The 6fπ level of LiH³⁺ at R = 6 bohr

An electron in ℝ³ has H = −½Δ − 3/r_A − 1/r_B in atomic units, with A and B fixed 6 apart. In ξ = (r_A+r_B)/6 and η = (r_B−r_A)/6, 6fπ has axial angular momentum m = 1, 2 nodes in ξ and 2 nodes in η. We enclose the 6fπ eigenvalue E.

Bounds are rounded outwards (lower ones down, upper ones up). Gaps and percentages come from the printed numbers, unless stated otherwise.

At R = 0 the level is the 6f state of charge 4, at −2/9. 4pπ, 5dπ and 6fπ never cross, so at large R they end at −9/32 (n = 4 on A), −9/50 (n = 5 on A) and −1/8 (n = 6 on A), 6fπ with parabolic numbers n₁ = 2, n₂ = 2.

With E = −(1/18)p², 2r_Ar_B(H−E) splits into
X = −∂(ξ²−1)∂ + 1/(ξ²−1) + p²(ξ²−1) − 24ξ on ξ > 1 and Y = −∂(1−η²)∂ + 1/(1−η²) + p²(1−η²) − 12η on |η| < 1.
Let α be X's third eigenvalue, and β Y's third. Both grow with p, and they cancel at the p of 6fπ. So any p and λ with α ≥ λ ≥ −β prove E ≥ −(1/18)p², and the reverse inequalities prove the reverse.

For a lower bound take p = 2.02 and λ = −15, and put ν = 24/2p = 600/101 and x = 4.04(ξ−1). Expand in Laguerre functions, f = √x e^(−x/2) Σ cₖLₖ⁽¹⁾(x), whose squared norms go as the binomials C(k+1,1). X is the diagonal 8.08(k+1) − ν(ν−1) − 24, plus D†D with D = x d/dx + x/2 − 499/101, minus 2.02/(x+8.08). D†D is a sum of squares that link neighbouring k. The last term is −1/4 plus more squares, since f²x/(x+8.08) is the minimum of (f−d)² + xd²/8.08 over a second series d with coefficients dₖ. Dropping the squares that reach k ≥ 5 can only lower X + 15. It leaves a diagonal tail ≥ 9.87 and this form, exact in the proof and rounded here:
−30.52c₀² − 44.88c₁² − 43.08c₂² − 25.12c₃² + 9.000c₄² + (4.441c₀ + 2c₁)² + 2(3.441c₁ + 3c₂)² + 3(2.441c₂ + 4c₃)² + 4(1.441c₃ + 5c₄)² + 0.25(c₀ − d₀)² + 0.5(c₁ − d₁)² + 0.75(c₂ − d₂)² + (c₃ − d₃)² + 1.25(c₄ − d₄)² + 0.06188(d₀ − d₁)² + 0.1856(d₁ − d₂)² + 0.3713(d₂ − d₃)² + 0.6188(d₃ − d₄)².
Gaussian elimination, here and below on the exact form, gives the pivots 0.312 (d₀), −10.8 (c₀), 0.735 (d₁), −9.77 (c₁), 1.26 (d₂), 36.3 (c₂), 1.88 (d₃), 8.26 (c₃), 1.66 (d₄), 9.69 (c₄). Each negative one counts an eigenvalue under λ, and with 2 negative pivots, α ≥ −15.

On series Σ (2l+1)uₗPₗ⁽¹⁾(η) of associated Legendre functions, Y − 15 has the form Σ C(l+1,2)[(2l+1)(l²+l−27)uₗ² + 12(l+2)(uₗ−uₗ₊₁)² + 4.0804(l+2)(l+3)(uₗ−uₗ₊₂)²/(2l+3)]. Dropping the squares that reach l ≥ 7 leaves a tail ≥ 29 and this symmetric 6×6 band matrix:
l | diagonal | to l+1 | to l+2 | pivot
1 | −29.21 | −36 | −9.793 | −29.2
2 | −100.0 | −144 | −34.97 | −55.7
3 | −34.60 | −360 | −81.61 | 281
4 | 640.8 | −720 | −155.8 | 390
5 | 2557 | −1260 | – | 890
6 | 5511 | – | – | 2645
With 2 negative pivots, β ≥ 15 and E ≥ −(1/18)(2.02)² ≥ −0.2267.

For an upper bound keep every square, but set the coefficients with k ≥ 5 or l ≥ 7 to zero, which can only raise α and β. At p = 2, λ = −15.4 and ν = 6, X + 15.4 gives
−30.85c₀² − 45.7c₁² − 44.55c₂² − 27.4c₃² + 5.75c₄² + (4.5c₀ + 2c₁)² + 2(3.5c₁ + 3c₂)² + 3(2.5c₂ + 4c₃)² + 4(1.5c₃ + 5c₄)² + 5(0.5c₄)² + 0.25(c₀ − d₀)² + 0.5(c₁ − d₁)² + 0.75(c₂ − d₂)² + (c₃ − d₃)² + 1.25(c₄ − d₄)² + 0.0625(d₀ − d₁)² + 0.1875(d₁ − d₂)² + 0.375(d₂ − d₃)² + 0.625(d₃ − d₄)² + 0.9375d₄²,
with pivots 0.313 (d₀), −10.6 (c₀), 0.738 (d₁), −9.42 (c₁), 1.27 (d₂), 38.9 (c₂), 1.89 (d₃), 7.14 (c₃), 2.60 (d₄), −17.7 (c₄), so α < −15.4. Y − 15.4 gives Σ C(l+1,2)[(2l+1)(l²+l−27.4)uₗ² + 12(l+2)(uₗ−uₗ₊₁)² + 4(l+2)(l+3)(uₗ−uₗ₊₂)²/(2l+3)]:
l | diagonal | to l+1 | to l+2 | pivot
1 | −30.6 | −36 | −9.6 | −30.6
2 | −106.7 | −144 | −34.29 | −64.4
3 | −53.2 | −360 | −80 | 223
4 | 601.0 | −720 | −152.7 | 245
5 | 2747 | −1260 | – | −53.3
6 | 7818 | – | – | 66746
With 3 negative pivots, β < 15.4 and E < −0.2222.

Keeping N Laguerre and L Legendre terms, and tuning p, gives these bounds on E. The spreads are the distances between the two bounds on α, and on β, at the true p.
N | L | α spread | β spread | lower | upper | gap/(−E) | time
0 | 0 | – | – | −0.504 | none | – | 5 ms
4 | 4 | 0.6 | 3 | −0.242 | −0.213 | 13% | 8 ms
5 | 6 | 0.006 | 0.1 | −0.2248 | −0.2236 | 0.54% | 8 ms
5 | 8 | 0.006 | 0.0004 | −0.223800 | −0.223749 | 0.023% | 9 ms
6 | 8 | 3×10⁻⁵ | 0.0004 | −0.2237870 | −0.2237839 | 0.0014% | 8 ms
6 | 10 | 3×10⁻⁵ | 2×10⁻⁷ | −0.22378429 | −0.22378403 | 0.00012% | 9 ms
8 | 10 | 4×10⁻⁸ | 2×10⁻⁷ | −0.2237842055 | −0.2237842033 | 9.8×10⁻⁷% | 8 ms
The first row, with no squares, solves 12p + 12/p − 144/p² = 24.25. With long cuts but one whole group of squares omitted, the bound is −0.347 without 12(1−η) (55% too low), −0.313 without D†D (40% too low), −0.245 without p²(1−η²) (9.5% too low) and −0.22439 without the differences of the dₖ (0.27% too low).

Uncertified, the eigenfunctions of X and Y for 6fπ have ⟨ξ⟩ = 2.393, ⟨ξ²⟩ = 7.772, ⟨η⟩ = −0.138 and ⟨η²⟩ = 0.400. So ⟨1/r_A⟩ = (1/3)(2.393 − 0.138)/(7.772 − 0.400) = 0.102, ⟨1/r_B⟩ = (1/3)(2.393 + 0.138)/(7.772 − 0.400) = 0.114. Their unrounded values give ⟨−½Δ⟩ = 0.196 and, by the virial theorem, dE/dR = 0.0046.

Stretching LiH³⁺ in 6fπ, cuts that reach a gap of 0.01% before rounding give:
R | p | N | L | E
3 | 1.0 | 6 | 7 | [−0.22908, −0.22907]
6 | 2.0 | 6 | 8 | [−0.22379, −0.22378]
10 | 3.2 | 6 | 9 | [−0.20313, −0.20311]
15 | 4.5 | 6 | 11 | [−0.18291, −0.18290]
25 | 7.1 | 6 | 14 | [−0.16232, −0.16230]
50 | 13 | 5 | 19 | [−0.14456, −0.14455]
At R = 3 the level is below both its limits, so neither −2/9 nor −1/8 bounds it from below.